Searching for the best lower bound from a fixed number of operators: 6 electrons in 5 orbitals of 1,2-dioxetane

1,2-dioxetane (C₂H₄O₂, SMILES C1COO1, with its heavy atoms numbered from the left). Bond lengths in Å: C1–O4 1.44; C1–H5 1.09. We keep 6 electrons in 5 localized RHF/6-31G* orbitals, and freeze the other 26. Filled in the mean field: 1 = σ(C1–O4), 2 = σ(C1–H5), 3 = p(O4). Empty: 4 = σ*(C1–O4), 5 = σ*(C1–H5).

Let a_p and b_p remove an up and a down electron from orbital p, and E_pq = a_p†a_q + b_p†b_q. Then H = Σ h_pq E_pq + ½ Σ (pq|rs) (E_pq E_rs − δ_qr E_ps) is defined by these rounded integrals, with h_pq = h_qp and (pq|rs) = (qp|rs) = (rs|pq). Any others are set to zero. That can drop small repulsion integrals, apart from their mean field, which we add to h. With that and the rounding, this H is only a model of the active space. Energies are in millihartree.
h11 = −3800, h22 = −2742, h33 = −3133, h44 = −2608, h55 = −1857, h12 = −113, h13 = −30, h14 = 271, h15 = −13, h23 = −73, h24 = −129, h25 = −253, h34 = −5, h35 = 52, h45 = −76
(11|11) = 832, (11|22) = 386, (11|33) = 654, (11|44) = 681, (11|55) = 394, (22|22) = 706, (22|33) = 283, (22|44) = 443, (22|55) = 643, (33|33) = 789, (33|44) = 541, (33|55) = 288, (44|44) = 647, (44|55) = 449, (55|55) = 638
(12|12) = 10, (13|13) = 59, (14|14) = 176, (15|15) = 11, (23|23) = 2, (24|24) = 27, (25|25) = 157, (34|34) = 24, (35|35) = 7, (45|45) = 26
(11|12) = 13, (11|14) = −105, (11|15) = −4, (11|23) = 14, (11|24) = 38, (11|25) = 87, (11|35) = −18, (11|45) = 19, (22|12) = 10, (22|13) = 16, (22|14) = 86, (22|15) = 21, (22|23) = −10, (22|24) = 5, (22|25) = 6, (22|34) = 4, (22|35) = 22, (22|45) = 12, (33|12) = 3, (33|14) = −177, (33|15) = −9, (33|23) = 8, (33|24) = 28, (33|25) = 41, (33|35) = −45, (33|45) = 15, (44|12) = 11, (44|14) = −19, (44|15) = −2, (44|23) = 9, (44|24) = 23, (44|25) = 108, (44|35) = −10, (44|45) = 7, (55|12) = 7, (55|13) = 10, (55|14) = 87, (55|15) = 15, (55|23) = −8, (55|24) = 2, (55|25) = −5, (55|34) = 3, (55|35) = 22, (55|45) = 5
(12|13) = 8, (12|14) = 9, (12|15) = 9, (12|23) = 2, (12|24) = 15, (12|25) = 8, (12|45) = 13, (13|15) = 5, (13|24) = 6, (13|25) = −2, (13|34) = −31, (13|35) = −2, (13|45) = 11, (14|15) = 9, (14|24) = −4, (14|25) = 36, (14|35) = 24, (14|45) = −7, (15|24) = 12, (15|25) = −4, (15|34) = 3, (15|35) = 2, (15|45) = 15, (23|24) = 3, (23|25) = 10, (24|25) = 6, (24|45) = 22, (25|35) = −6, (25|45) = −7, (34|35) = 2

E₀ is the lowest energy of this finite-basis H for 6 electrons with total spin 0. ⟨H⟩ is linear in the moments γ_pq = ⟨E_pq⟩ and Γ(pq|rs) = ⟨E_pq E_rs⟩ − δ_qr γ_ps, the spin-free one- and two-electron reduced density matrices (RDMs). As H is real, we can take the state to be real, with γ_pq = γ_qp and Γ(pq|rs) = Γ(rs|pq) = Γ(qp|sr). Minimizing ⟨H⟩ over all values of the moments that meet a chosen set of necessary conditions is a semidefinite program, and gives a lower bound (the variational 2-RDM method, or bootstrap).

Our operators are the excitations E_pq, the triplet excitations M_pq = √6 b_p†a_q, the singlet pairs S_pq = b_q a_p + b_p a_q, the triplet pairs T_pq = √6 a_q a_p, the hole pairs S† and T†, and c_p = √2 a_p and c†. The square roots only clear fractions. Averaging a state over all directions of its spin leaves γ and Γ unchanged, so we always do so, for trial states too. Then γ and Γ determine the averages of our operators' products. Normal ordering gives
⟨E_pq†E_rs⟩ = δ_pr γ_qs + Γ(qp|rs)
⟨S_pq†S_rs⟩ = Γ(pr|qs) + Γ(ps|qr)
⟨T_pq†T_rs⟩ = Γ(pr|qs) − Γ(ps|qr)
For holes, add 2δ_pq w_rs + 2δ_rs w_pq − δ_ps w_rq − δ_rq w_ps to each Γ(pq|rs), where w = δ − γ.

The N-representability conditions that we impose are:
- Sum rules, two for the number of electrons and one for the total spin: Σ γ_pp = 6, Σ_r Γ(pq|rr) = 5γ_pq and Σ_r Γ(pr|rq) = −γ_pq.
- Box bounds: 0 ≤ γ_pp ≤ 2, 0 ≤ Γ(pp|qq) ≤ 4, and any other γ is within ±1 and Γ within ±2.
- ⟨A†A⟩ ≥ 0 for each single operator A above.
- The square O†O has ⟨O†O⟩ ≥ 0 for every real combination O of the operators in a chosen basis, so that their moment matrix ⟨A†B⟩ is positive semidefinite. It has a block for each type of operator, and the constant 1 counts as type E. Complete blocks give the P (S, T), Q (S†, T†) and G (E, M) conditions.

This H is small enough to diagonalize, so we do that first. To make a trial state, we take the main kets of the exact lowest state, and optimize and round their amplitudes. This trial state, which we don't normalize, gives an upper bound. In its kets, pq creates the singlet pair a_p†b_q† + a_q†b_p†, and pp creates a_p†b_p†.
ψ = 200|11 22 33⟩ − 18|11 33 55⟩ − 17|22 33 44⟩ − 3|11 22 44⟩ − 3|14 25 33⟩ − 2|11 33 44⟩ − 2|14 22 35⟩ − 2|15 24 33⟩ + 2|33 44 55⟩ − |11 23 55⟩ − |12 33 44⟩ + |14 22 33⟩
Its energy is U ≈ −11905.475, and its correlation energy, counted from its first ket, is 32. The orbitals hold 1.98, 1.98, 2.00, 0.02 and 0.02 electrons. By the gap we mean U minus the lower bound, and by a gain or loss a rise or fall of the lower bound. We also solve with complete blocks beforehand, and use that bound and E₀ to judge our progress and decide when to stop.

We start with these operators in the basis:
Complete blocks: M, S
The bound is then −12021.8.

We may add 14 operators, and want the smallest gap. We first choose them greedily. At each step we look for single operators or small groups that would rule out the current minimizer, and shortlist them, mainly by cheap estimates that use ψ. We try each candidate by solving again, and keep the one that raises the bound most per operator. Those that we show or work through are picked afterwards: the winner, and a sample that favours large gains and violations. Choices are made before rounding, and ties or very near ties are broken arbitrarily. Gains, losses and computed bounds follow from the rounded gaps, so a very small gain or loss shows as zero. Moments, matrix entries, weights and other diagnostics are each rounded from unrounded values, so they can disagree in the last digits, or show as zero when small. Numbers are computed in floating point unless they are called proved. Proved bounds are rounded outwards, and the windows between them come from the printed numbers, as do percentages. By the minimizer we mean the optimal moments, taken near their analytic centre if they aren't unique.

The dual solution is a certificate: it writes ⟨H⟩ as the bound plus nonnegative terms, such as weighted squares. A term's slack is its value in ψ, so the slacks add up to the gap and show where the bound, or ψ, falls short. In a tight certificate, an operator's square can therefore have a large weight only if the operator nearly annihilates ψ. A certificate's split into squares isn't unique, so squares that we quote in different places can come from different splits. If a square averages to −v at the minimizer, forcing it up to zero should raise the bound by about kv²/2, where k is its stiffness. A new operator often gains more than that, since it allows other squares too. One extra solve gives the stiffness of every square: 1/k = gᵀ(∇²Φ)⁻¹g, where g is the gradient of that average with respect to the independent moments, and Φ = −μ Σ log det is the interior-point solver's barrier, summed over the blocks and scalar inequalities, at the central path's point with μ = gap/200.

Step 1. The gap is 116.3. We try 22 candidates, and show 8.
Slack in each block or other part of the certificate, leaving out any that rounds to zero: M 77, S 39.
(a) The minimizer has Γ(14|33) = 0.93 (0.02 in ψ; coefficient −354 in ⟨H⟩, counting every term with this moment) and Γ(13|34) = −0.74 (−0.01 in ψ; coefficient −62 in ⟨H⟩). For A = T13† and B = T34†,
⟨A†A⟩ = 6 − 3γ11 − 3γ33 + Γ(11|33) − Γ(13|31) = 0
⟨A†B⟩ = 3γ14 + Γ(13|34) − Γ(14|33) = −1.50, ⟨B†B⟩ = 6 − 3γ33 − 3γ44 + Γ(33|44) − Γ(34|43) = 0.09
So O = A + B has ⟨O†O⟩ = −2.9, against less than 0.01 in ψ.
Adding T13† and T34† would give the enlarged matrix the lowest eigenvalue −1.5, whose eigenvector's square has stiffness 77, which suggests a gain of 87. They gain 76.3.
(b) The minimizer has Γ(14|33) = 0.93 (0.02 in ψ; coefficient −354 in ⟨H⟩), Γ(14|22) = −0.38 (0.02 in ψ; coefficient 172 in ⟨H⟩), γ22 = 1.67, γ33 = 1.67, γ44 = 0.48, Γ(14|41) = −0.31, Γ(22|22) = 1.37, Γ(22|33) = 3.00 and Γ(33|33) = 1.34. For O = E14 − 0.8 E33 + 0.7 E22,
⟨O†O⟩ = [γ44 + Γ(14|41)] + 0.64[γ33 + Γ(33|33)] + 0.49[γ22 + Γ(22|22)] − 1.6Γ(14|33) + 1.4Γ(14|22) − 1.12Γ(22|33) = 0.17 + 1.93 + 1.49 − 1.49 − 0.53 − 3.36 = −1.79, against 0.07 in ψ.
Adding E14, E22 and E33 would give eigenvalue −0.84 and stiffness 220, so we expect 78. They gain 68.7.
Gains from other candidates: E21 and E24 → 15.9; E31 and E34 → 20.7; E31, E34 and E45 → 25.9; S14† and S33† → 24.9; T12† and T24† → 23.7; T14† and T23† → 3.8.
We keep T13† and T34†. Since T34† puts an electron into the nearly full p(O4), it nearly annihilates ψ, and its square averages to only 0.0007 there. The new certificate has T34† in the square of T13† + 0.99 T34†, with weight 111, and its cross terms with T34† supply −220 of the coefficient −354 of Γ(14|33) in ⟨H⟩.

Step 2. The gap is 40.0. We try 22 candidates, and show 6.
The off-diagonal moments that lower the minimizer's energy most, relative to ψ, are Γ(14|33) = 0.11 (0.02 in ψ; coefficient −354 in ⟨H⟩), Γ(14|25) = −0.42 (−0.04 in ψ; coefficient 72 in ⟨H⟩), Γ(14|14) = −0.28 (−0.17 in ψ; coefficient 176 in ⟨H⟩) and Γ(14|35) = −0.40 (−0.04 in ψ; coefficient 48 in ⟨H⟩).
The minimizer has Γ(11|35) = 0.11 (0.00 in ψ; coefficient −36 in ⟨H⟩) and Γ(11|33) = 3.84 (3.97 in ψ). For A = T13† and B = T15†,
⟨A†A⟩ = 6 − 3γ11 − 3γ33 + Γ(11|33) − Γ(13|31) = 0.016
⟨A†B⟩ = −3γ35 + Γ(11|35) − Γ(13|51) = 0.040, ⟨B†B⟩ = 6 − 3γ11 − 3γ55 + Γ(11|55) − Γ(15|51) = 0.016
So O = A − B has ⟨O†O⟩ = −0.048, against 0.045 in ψ.
Adding T15† would give eigenvalue −0.024 and stiffness 400, so we expect 0.1. It gains 0.4.
Other candidates:
add | lowest eigenvector of the enlarged matrix | eigenvalue −v | eigenvector's square in ψ | k | kv²/2 | gain
E14, E52 | E14 + 0.2 E52 | −0.043 | 0.084 | 1300 | 1.2 | 1.8
E25, E35, E41 | 0.7 E35 + 0.6 E25 + 0.3 E41 | −0.14 | 0.12 | 590 | 5.8 | 8.2
S22†, S55† | S22† + 0.1 S55† | −0.083 | 0.012 | 2800 | 10 | 7.5
T25† | 0.7 T25† + 0.5 T34† + 0.5 T13† | −0.010 | 0.0012 | 1300 | 0.1 | 0.2
T45† | T13† + 0.1 T45† − 0.03 T34† | −0.057 | 0.062 | 730 | 1.2 | 2.4
We keep S22† and S55†. To see why S22† and S55† go together, note that S22†|11 33 55⟩ = S55†|11 22 33⟩. These kets have amplitudes −18 and 200 in ψ, so they cancel in S22† + 0.09 S55†. Its square averages to 0.00043 in ψ, against 0.033 for S22† alone. The new certificate has S55† in the square of S22† + 0.12 S55†, with weight 186, and its cross terms with S55† supply 92 of the coefficient 157 of Γ(25|25) in ⟨H⟩.

Step 3. The gap is 32.5. We try 26 candidates, and show 12.
(a) The minimizer has Γ(13|13) = −0.022 (0.003 in ψ; coefficient 59 in ⟨H⟩) and Γ(33|33) = 1.96 (2.00 in ψ). For A = S33†, B = S11† and C = S44†,
⟨A†A⟩ = 4 − 4γ33 + 2Γ(33|33) = 0
⟨A†B⟩ = 2Γ(13|13) = −0.044, ⟨B†B⟩ = 4 − 4γ11 + 2Γ(11|11) = 0.07
⟨A†C⟩ = 2Γ(34|34) = −0.20, ⟨B†C⟩ = 2Γ(14|14) = −0.51, ⟨C†C⟩ = 4 − 4γ44 + 2Γ(44|44) = 3.89
So O = A + 0.9B + 0.2C has ⟨O†O⟩ = −0.13, against 0.047 in ψ.
Adding S11†, S33† and S44† would give eigenvalue −0.084 and stiffness 660, so we expect 2.3. They gain 2.9, and separately they gain 0.0, 0.2 and 0.3.
(b) The minimizer has Γ(14|25) = −0.47 (−0.04 in ψ; coefficient 72 in ⟨H⟩). For A = E14, B = E25, C = E41 and D = E52,
⟨A†A⟩ = γ44 + Γ(14|41) = 0.04
⟨A†B⟩ = Γ(14|52) = −0.01, ⟨B†B⟩ = γ55 + Γ(25|52) = 0.04
⟨A†C⟩ = Γ(14|14) = −0.26, ⟨B†C⟩ = Γ(14|25) = −0.47, ⟨C†C⟩ = γ11 + Γ(14|41) = 1.95
⟨A†D⟩ = Γ(14|25) = −0.47, ⟨B†D⟩ = Γ(25|25) = −0.24, ⟨C†D⟩ = Γ(14|52) = −0.01, ⟨D†D⟩ = γ22 + Γ(25|52) = 1.95
So O = A + B + 0.3C + 0.3D has ⟨O†O⟩ = −0.45, against 0.15 in ψ.
Adding E14, E25, E41 and E52 would give eigenvalue −0.21 and stiffness 310, so we expect 6.8. They gain 13.7.
Gains from other candidates: E14 and E52 → 4.2; E14, E52 and E53 → 9.6; E25, E35 and E41 → 8.6; S23† → 0.9; S25† → 1.3; S33† → 0.2; S35† → 0.4; T12† and T45† → 2.5; T23† → 0.2; T45† → 1.5.
We keep E14, E25, E41 and E52. Note that E14|22 33 44⟩ = E41|11 22 33⟩. These kets have amplitudes −17 and 200 in ψ, so they cancel in E14 + 0.085 E41. Its square averages to 0.0017 in ψ, against 0.016 for E14 alone. The new certificate has E41 in the square of E14 + 0.36 E25 + 0.13 E41 + 0.09 E52, with weight 180, and its cross terms with E41 supply 17 of the coefficient 72 of Γ(14|25) in ⟨H⟩.

Step 4. The gap is 18.81. We try 46 candidates, and show 9.
Terms with most slack, taking at most one from each block: the square of M34 + 0.61 M15 + 0.26 M13 − 0.25 M45 + … with weight 59 has 4.7; the square of E14 + 0.36 E25 + 0.13 E41 + 0.09 E52 with weight 180 has 1.0.
(a) The minimizer has Γ(11|35) = 0.04 (0.00 in ψ; coefficient −36 in ⟨H⟩) and Γ(11|33) = 3.90 (3.97 in ψ). For A = T13† and B = T15†,
⟨A†A⟩ = 6 − 3γ11 − 3γ33 + Γ(11|33) − Γ(13|31) = 0.006
⟨A†B⟩ = −3γ35 + Γ(11|35) − Γ(13|51) = 0.034, ⟨B†B⟩ = 6 − 3γ11 − 3γ55 + Γ(11|55) − Γ(15|51) = 0.016
So O = A − 0.9B has ⟨O†O⟩ = −0.042, against 0.036 in ψ.
Adding T15† would give eigenvalue −0.029 and stiffness 1100, so we expect 0.46. It gains 0.93.
(b) The minimizer has Γ(14|35) = −0.39 (−0.04 in ψ; coefficient 48 in ⟨H⟩), γ33 = 1.98, γ44 = 0.049, Γ(14|41) = −0.020 and Γ(35|53) = −0.02. For O = E14 + 0.2 E53,
⟨O†O⟩ = [γ44 + Γ(14|41)] + 0.04[γ33 + Γ(35|53)] + 0.4Γ(14|35) = 0.029 + 0.078 − 0.156 = −0.049, against 0.080 in ψ.
Adding E53 would give eigenvalue −0.072 and stiffness 1300, so we expect 3.4. It gains 7.21.
(c) The minimizer has Γ(14|35) = −0.39 (−0.04 in ψ; coefficient 48 in ⟨H⟩) and Γ(11|33) = 3.90 (3.97 in ψ). For A = T13† and B = T45†,
⟨A†A⟩ = 6 − 3γ11 − 3γ33 + Γ(11|33) − Γ(13|31) = 0.006
⟨A†B⟩ = Γ(14|35) − Γ(15|34) = −0.64, ⟨B†B⟩ = 6 − 3γ44 − 3γ55 + Γ(44|55) − Γ(45|54) = 5.83
So O = A + 0.1B has ⟨O†O⟩ = −0.064, against 0.048 in ψ.
Adding T45† would give eigenvalue −0.064 and stiffness 940, so we expect 1.9. It gains 3.31.
Gains from other candidates: E22 → 0.23; E35 → 3.94; S11†, S33† and S44† → 2.87; S23† → 0.26; S25† → 1.00; T12† → 0.03.
We keep E53, which moves an electron from p(O4) to σ*(C1–H5).

Step 5. The gap is 11.60. We try 46 candidates, and show 12.
Slack by part: single operators 0.5, E 1.5, M 8.1, S 1.1, S† 0.2, T† 0.2.
Terms with most slack: the square of M24 + 0.88 M15 − 0.84 M21 − 0.74 M54 + … with weight 24 has 2.7; the square of E14 + 0.15 E25 + 0.11 E41 + 0.05 E52 + … with weight 348 has 1.5.
(a) The minimizer has Γ(13|13) = −0.016 (0.003 in ψ; coefficient 59 in ⟨H⟩) and Γ(11|11) = 1.954 (1.983 in ψ). For A = S11†, B = S33† and C = S44†,
⟨A†A⟩ = 4 − 4γ11 + 2Γ(11|11) = 0.02
⟨A†B⟩ = 2Γ(13|13) = −0.033, ⟨B†B⟩ = 4 − 4γ33 + 2Γ(33|33) = 0
⟨A†C⟩ = 2Γ(14|14) = −0.42, ⟨B†C⟩ = 2Γ(34|34) = −0.19, ⟨C†C⟩ = 4 − 4γ44 + 2Γ(44|44) = 3.92
So O = A + 0.9B + 0.1C has ⟨O†O⟩ = −0.12, against less than 0.001 in ψ.
Adding S11†, S33† and S44† would give eigenvalue −0.082 and stiffness 750, so we expect 2.5. They gain 3.74, and separately they gain 0.02, 0.07 and 0.91.
(b) The minimizer has Γ(11|33) = 3.92 (3.97 in ψ) and Γ(12|33) = 0.030 (0.002 in ψ; coefficient 6 in ⟨H⟩). For A = T13† and B = T23†,
⟨A†A⟩ = 6 − 3γ11 − 3γ33 + Γ(11|33) − Γ(13|31) = 0.004
⟨A†B⟩ = −3γ12 + Γ(12|33) − Γ(13|32) = 0.017, ⟨B†B⟩ = 6 − 3γ22 − 3γ33 + Γ(22|33) − Γ(23|32) = 0.012
So O = A − 0.8B has ⟨O†O⟩ = −0.016, against 0.0006 in ψ.
Adding T23† would give eigenvalue −0.015 and stiffness 720, so we expect 0.08. It gains 0.18.
Gains from other candidates: E11 → 0.44; E12 → 0.17; E33 → 0.45; S11† and S44† → 1.91; S23† → 0.13; S33† and S44† → 1.50; S44† → 0.91; S45† → 0.11; T14†, T24† and T25† → 0.97; T24† → 0.15.
We keep S11†, S33† and S44†. Note that S11†|22 33 44⟩ = S44†|11 22 33⟩. These kets have amplitudes −17 and 200 in ψ, so they cancel in S11† + 0.085 S44†. Its square averages to 0.00002 in ψ, against 0.029 for S11† alone. The new certificate has S44† in the square of S11† + 0.47 S22† + 0.44 S33† + 0.12 S44† + …, with weight 87, and its cross terms with S44† supply 41 of the coefficient 176 of Γ(14|14) in ⟨H⟩.

Step 6. The gap is 7.86. We try 43 candidates, and show 7.
Slack by part: single operators 0.6, E 1.5, M 4.3, S 1.0, S† 0.3, T† 0.2.
(a) The minimizer has Γ(14|35) = −0.10 (−0.04 in ψ; coefficient 48 in ⟨H⟩) and Γ(11|14) = 0.07 (0.01 in ψ; coefficient −210 in ⟨H⟩). For A = E14, B = E41, C = E53 and D = E11,
⟨A†A⟩ = γ44 + Γ(14|41) = 0.02687
⟨A†B⟩ = Γ(14|14) = −0.1884, ⟨B†B⟩ = γ11 + Γ(14|41) = 1.973
⟨A†C⟩ = Γ(14|35) = −0.0971, ⟨B†C⟩ = Γ(14|53) = −0.013, ⟨C†C⟩ = γ33 + Γ(35|53) = 1.97
⟨A†D⟩ = γ14 + Γ(11|14) = 0.137, ⟨B†D⟩ = Γ(11|14) = 0.07, ⟨C†D⟩ = Γ(11|35) = 0.03, ⟨D†D⟩ = γ11 + Γ(11|11) = 3.94
So O = A + 0.1B + 0.05C − 0.04D has ⟨O†O⟩ = −0.0013, against 0.0080 in ψ.
Adding E11 would give eigenvalue −0.0053 and stiffness 30000, so we expect 0.42. It gains 0.68.
(b) The minimizer has Γ(12|45) = −0.007 (0.000 in ψ; coefficient 26 in ⟨H⟩) and Γ(15|42) = 0.006 (0.000 in ψ; coefficient 24 in ⟨H⟩). For A = T25 and B = T14,
⟨A†A⟩ = Γ(22|55) − Γ(25|52) = 0.003
⟨A†B⟩ = Γ(12|45) − Γ(15|42) = −0.0132, ⟨B†B⟩ = Γ(11|44) − Γ(14|41) = 0.011
So O = A + 0.8B has ⟨O†O⟩ = −0.011, against 0.0027 in ψ.
Adding T14 and T25 would give eigenvalue −0.0065 and stiffness 800, so we expect 0.02. They gain 0.02.
Gains from other candidates: E33 → 0.66; E35 → 0.58; S45† → 0.20; T15† → 0.55; T23† and T25† → 0.63.
We keep E11, which counts the electrons in σ(C1–O4). The new certificate has E11 in the square of E14 + 0.1 E41 + 0.08 E25 − 0.009 E11 + …, with weight 472.

Step 7. The gap is 7.18. We try 37 candidates, and show 6.
Off the diagonal, the energy is lowered most by γ24 = 0.021 (0.000 in ψ; coefficient −258 in ⟨H⟩), Γ(14|33) = 0.030 (0.018 in ψ; coefficient −354 in ⟨H⟩), Γ(11|25) = −0.019 (0.000 in ψ; coefficient 174 in ⟨H⟩) and Γ(25|25) = −0.197 (−0.179 in ψ; coefficient 157 in ⟨H⟩).
add | eigenvector | −v | in ψ | k | kv²/2 | gain
E22 | 0.9 E14 − 0.3 E11 + 0.3 E22 + 0.08 E41 + … | −0.0042 | 0.0067 | 13000 | 0.11 | 0.29
E35 | 0.7 E35 + 0.7 E14 + 0.1 E25 + 0.1 E41 + … | −0.020 | 0.0023 | 1900 | 0.38 | 0.47
S14† | 0.7 S14† − 0.7 S11† − 0.2 S33† − 0.06 S44† + … | −0.0085 | 0.0010 | 7200 | 0.26 | 0.40
S15† | 0.7 S22† − 0.7 S11† + 0.2 S15† − 0.1 S33† + … | −0.0010 | 0.00081 | 25000 | 0.01 | 0.05
T15† | 0.7 T34† + 0.6 T13† − 0.4 T15† | −0.011 | 0.011 | 2200 | 0.13 | 0.49
T45† | 0.9 T13† + 0.3 T34† + 0.018 T45† | −0.0014 | 0.00049 | 31000 | 0.03 | 0.09
We keep T15†, which puts a triplet pair into σ(C1–O4) and σ*(C1–H5). Since T15† puts an electron into the nearly full σ(C1–O4), it nearly annihilates ψ, and its square averages to only 0.045 there. The new certificate has T15† in the square of T13† + 0.95 T34† − 0.12 T15†, with weight 113, and its cross terms with T15† supply 82 of the coefficient 104 of γ35 in ⟨H⟩.

With 14 operators added, the bound is −11912.17 and the gap is 6.69.

Later choices can make earlier ones redundant, so we next try swaps. We take out each of the added operators in turn, try up to 20 likely others in its place, and list the best of them. For up to seven rounds we make the best swap, unless it gains very little. After the first round, a table may show only the best swap and a random sample of the others.

Swap 1. The gap is 6.69.
take out | gap without it | put in | gap then
E11 | 7.31 | E33 | 6.70
E14 | 19.63 | E35 | 14.92
E25 | 8.17 | S25† | 7.26
E41 | 15.37 | S25† | 14.96
E52 | 14.74 | E35 | 13.38
E53 | 14.33 | E35 | 9.51
S11† | 9.23 | E22 | 8.36
S22† | 12.92 | E55 | 11.36
S33† | 8.80 | S25† | 7.86
S44† | 10.03 | E22 | 9.31
S55† | 12.46 | E55 | 10.78
T13† | 67.6 | E33 | 11.50
T15† | 7.18 | E35 | 6.71
T34† | 66.5 | E33 | 11.56
These swaps would gain very little, if anything, so we stop.

A greedy search favours the blocks that it has already opened. So for each block that lacks more than 5 operators at the start, we also try filling it first, and using the others only once it stops gaining. In both stages we undo any last steps that gain little per operator. These are the operators picked, with the gap after each:
Block E first: E14, E22 and E33 → 47.6; E55 → 36.5; E52 → 29.17; E41 and E53 → 13.45; the constant → 9.67; E25 → 7.17; E35 → 6.09; E12 → 5.73; E51 → 5.55; E21 → 5.37; E11 → 5.22.
Block S† first: S22†, S25† and S55† → 72.9; S14† and S33† → 56.1; S13† and S34† → 50.2; S11† → 46.8; S12† and S24† → 41.7; S44† → 40.1; S23† → 38.6; S35† → 37.3; S45† → 36.4.
Block T first: T12, T15, T24 and T45 → 111.5; T34 → 108.2; T13† and T34† → 39.6; S22† and S55† → 32.0; E14, E25, E41 and E52 → 18.80; E53 → 11.60.
Block T† first: T13† and T34† → 40.0; T45† → 37.6; T24† → 36.7; T12† → 35.6; T14† and T35† → 34.6; T23† → 33.9; S22† and S55† → 27.26; E14, E25, E41 and E52 → 13.56.
We also try a beam search, with a tighter shortlist. It extends each basis by only its most promising candidates, and keeps the best four such bases of each size, counting those with equal gaps as one. It picks these, with the gap after each: T13† and T34† → 40.0; E14, E25, E41 and E52 → 27.64; E53 → 19.32; E55 → 17.87; E11, E22 and E33 → 9.36; the constant → 6.90; E35 → 5.89; E12 → 5.58.

We can also work downwards, by completing blocks and then repeatedly dropping the new operators that the certificate needs least, until few enough are left:
blocks completed | new operators | gap with them all | left after pruning | gap
E | 26 | 3.84 | 1, E12, E14, E21, E22, E25, E31, E41, E44, E45, E52, E53, E54, E55 | 5.77
all | 71 | 1.507 | 1, E12, E14, E22, E25, E41, E45, E52, E53, E55, S11†, S22†, S44†, S55† | 5.69
We also try completing block S†, but even that doesn't beat the greedy choice, so we don't prune it.

The best choice that we kept is the constant, E11, E12, E14, E21, E22, E25, E33, E35, E41, E51, E52, E53 and E55, with a gap of 5.22 against the greedy 6.69. It has 6 operators in common with the greedy choice.

Completing every block, which gives all of P, Q and G, would leave a gap of 1.507. Adding the T1 and T2 conditions as well, ⟨O†O + OO†⟩ ≥ 0 for every cubic O, would leave 0.484.

The sum-of-squares certificate for the conditions that we chose, rounded to rational numbers and verified in exact arithmetic, proves E₀ ≥ −11910.70. These are some of its main squares:
weight | operator | slack
441 | E14 + 0.34 E22 + 0.31 E55 − 0.24 + … | 0.5
370 | E25 − 0.21 E55 − 0.2 E22 + 0.6 + … | 0.1
317 | E22 + 0.95 E55 − 0.11 E21 − 1.88 + … | 0.4
110 | M25 + 0.16 M55 − 0.1 M21 − 0.09 M52 + … | 0.4
103 | M14 − 0.38 M44 − 0.32 M22 − 0.24 M55 + … | 0.4
97 | S44 + 0.17 S55 + 0.1 S14 + 0.09 S11 + … | 0.7
The sum E22 + E55 counts the electrons in σ(C1–H5) and σ*(C1–H5) together, and that number fluctuates much less than its parts: its variance is 0.00088 in ψ, against 0.033 for E22 alone.

With the trial state, we have proved −11910.70 ≤ E₀ ≤ −11905.47, a window of 5.23, or 16% of ψ's correlation energy. Our earlier diagonalization gave E₀ ≈ −11905.96, so the lower bound is off by 4.74 and the upper by 0.49.